Exact dimer ground states of the spin-(3/2, 3/2, 2) diamond chain

Each cell n ∈ ℤ has spins aₙ, bₙ and cₙ of lengths 3/2, 3/2 and 2 (ħ = 1), in that order. With Tₙ = aₙ + bₙ,

H = D + λV, D = Σₙ 0.5 Tₙ², V = Σₙ [cₙ·Tₙ₊₁ + cₙ·Tₙ].

Singlets on these dimers have energy 0. Bracket the range −λ₋ ≤ λ ≤ λ₊ in which no state is lower.

If C is a spin, or a sum of spins, outside a dimer of total spin T, and has length at most ℓ, then −r T²/2 ≤ C·T ≤ ℓ T²/2, with r = 1 for ℓ = ½ and ℓ + 1 otherwise, the triplet being the worst case. H ≥ 0 as long as each dimer's term in D pays for its terms in λV.

For λ > 0, the terms of V, grouped by dimer, obey (cₙ₋₁ + cₙ)·Tₙ ≥ −5 Tₙ²/2, so λ₊ ≥ 1/5.

Any state with ⟨λV⟩ < 0 wins once |λ| > ⟨D⟩/|⟨V⟩|. Trial states that gained little or nothing are left out. As a product state that repeats every two cells, couple a₁ with b₁ to a singlet, so that ⟨a₁·b₁⟩ = −15/4; couple c₁ with a₂ to total spin ½, pointing up, so that ⟨c₁·a₂⟩ = −9/2, ⟨cᶻ₁⟩ = 1 and ⟨aᶻ₂⟩ = −1/2; likewise c₂ with b₂, pointing up. Per cell this has ⟨D⟩ = 2 and ⟨V⟩ = −5, so λ₊ ≤ 2/5. The best state of a finite run, with singlets and unpolarized lone spins elsewhere, gives λ₊ ≤ 1/3 on a₁b₁c₁ (total spin 1) and 1/5 on c₁…c₂ (3). So λ₊ = 1/5 exactly. The upper bound comes from the finite run c₁…c₂, by a separate certificate that is not printed.

For λ < 0, the terms of −V, grouped by dimer, obey −(cₙ₋₁ + cₙ)·Tₙ ≥ −4 Tₙ²/2, so λ₋ ≥ 1/4.

As a product state that repeats every cell, point a₁, b₁, c₁ up. Per cell this has ⟨D⟩ = 6 and ⟨V⟩ = 12, so λ₋ ≤ 1/2. Finite runs give λ₋ ≤ 1/4 on c₁…c₂ (total spin 5). So λ₋ = 1/4 exactly. The upper bound comes from the finite run c₁…c₂, by a separate certificate that is not printed.